Barta bounds for the even (1,0) level of charges 2 and 1 in a plane at R = 4

An electron in ℝ² has H = −½Δ − 2/r_A − 1/r_B in atomic units, with A and B fixed 4 apart. With ξ = (r_A+r_B)/4 and η = (r_B−r_A)/4, the even (1,0) state is f(ξ)g(η), where f has one node and g has no node. We enclose its energy E without any integral.

Bounds are rounded outwards (lower ones down, upper ones up). Gaps come from the printed bounds.

For E = −(1/8)p², 2r_Ar_B(H−E) acts on fg as the sum of
X = −(ξ²−1)∂² − ξ∂ + p²(ξ²−1) − 12ξ and Y = −(1−η²)∂² + η∂ + p²(1−η²) − 4η.
X's second eigenvalue α and Y's lowest β grow with p and cancel at this level, so α + β ≥ 0 at some p proves E ≥ −(1/8)p². Barta's inequality, applied between the nodes, keeps them within the ranges of Xf/f and Yg/g for trial functions with the right numbers of nodes. These ratios have poles unless Xf and Yg vanish at the nodes.

From below, take p = 2.95, t = (ξ−1)/(ξ+1) in [0,1), and f = (ξ+1)^(1.534) e^(−2.95ξ)h(t). Then Xf/f has the term (5.9×2.034 − 12)ξ ≥ 0.0006, and the rest is −9.8176 − 1.5862t − [t(1−t)²h″ + (0.5 − 10.732t − 1.568t²)h′]/h. Put h = (t−0.0463)exp(∫v dt) with v ≈ 0.0030, which makes Xf vanish at 0.0463. That makes the rest
0.9800 + 0.0258t − 0.0013t² − (9×10⁻⁶)t³,
which runs from 0.9800 at t = 0 to 1.0045 at 1. Adding the ξ term's 0.0006, α ≥ 0.980.
Put g = exp(∫v dη) with v = 3.088 − 0.048η. Then Yg/g = 8.7025 − 4η − 8.7025η² − (1−η²)(9.4877 − 0.2964η + 0.0023η²) + η(3.088 − 0.048η)
= −0.7852 − 0.6156η + 0.7349η² − 0.2964η³ + 0.0023η⁴,
which runs from 0.8640 at η = −1 to −0.9600 at 1. So β ≥ −0.960, α + β ≥ 0.02, and E ≥ −(1/8)(2.95)² ≥ −1.0879. Here and below, coefficients are shown rounded, but each step and value uses the exact ones.

From above, take p = 2.91, and f = (ξ+1)^(1.56) e^(−2.91ξ)h(t). Then Xf/f has the term (5.82×2.06 − 12)ξ ≤ −0.0108, and the rest is −9.859 − 1.654t − [t(1−t)²h″ + (0.5 − 10.52t − 1.62t²)h′]/h. Put h = (t−0.047)exp(∫v dt) with v ≈ −0.023, which makes Xf vanish at 0.047. That makes the rest
0.791 − 0.369t + 0.01t² − 0.0005t³,
which runs from 0.791 at t = 0 to 0.431 at 1. Adding the ξ term's −0.0108, α ≤ 0.78.
Put g = exp(∫v dη) with v = 3.97 − 0.89η. Then Yg/g = 8.468 − 4η − 8.468η² − (1−η²)(14.871 − 7.067η + 0.792η²) + η(3.97 − 0.89η)
= −6.403 + 7.037η + 4.721η² − 7.067η³ + 0.792η⁴,
whose turning and end values are −0.860 at η = −1, −7.992 at −0.39, −0.867 at 0.93 and −0.920 at 1. So β ≤ −0.86, α + β ≤ −0.08, and E ≤ −(1/8)(2.91)² ≤ −1.058.

At p = 2.95, α's floor 0.980 becomes −18.13 with the node 0.0463 at 0.0363 and −1.49 with the node 0.0463 at 0.0563. At p = 2.95, β's floor −0.960 becomes −4.05 without the coefficient 3.088 and −1.09 without the coefficient −0.048. Without (ξ+1)^(1.534), Xf/f would fall like −9.05ξ and give no bound.

Tuning p, the nodes and the polynomials in the two exponents, of the listed degrees in t and η, gives these bounds on E. It starts from a fit to the finite-difference results below. The slack is how far the floors lie under α and β at the true p.
degrees | lower | upper | gap/(−E) | slack under α, β | time
1, 0 | −1.47 | −0.55 | 85% | 7×10⁻⁵, 3 | 60 ms
1, 1 | −1.09 | −0.98 | 10% | 7×10⁻⁵, 0.008 | 60 ms
2, 2 | −1.086 | −1.073 | 1.2% | <10⁻⁶, 0.001 | 70 ms
2, 3 | −1.0853 | −1.0837 | 0.15% | <10⁻⁶, 0.0002 | 70 ms
3, 4 | −1.08522 | −1.08495 | 0.025% | <10⁻⁶, 7×10⁻⁵ | 0.1 s
4, 6 | −1.085206 | −1.085188 | 0.0017% | <10⁻⁶, 3×10⁻⁵ | 0.1 s
5, 8 | −1.0852049 | −1.0852019 | 0.00028% | <10⁻⁶, 2×10⁻⁵ | 0.1 s

Finite differences, uncertified, give E ≈ −1.08520 and α = −β ≈ 0.9613, with f vanishing at t ≈ 0.046. At degree 2, the best Yg/g touches its floor at 0.76 (weight 0.36) and 1.00 (weight 0.64), the weights being the Lagrange multipliers of the search for the highest floor. As a distribution these have ⟨η⟩ = 0.91 and ⟨η²⟩ = 0.85, against the true 0.91 and 0.85.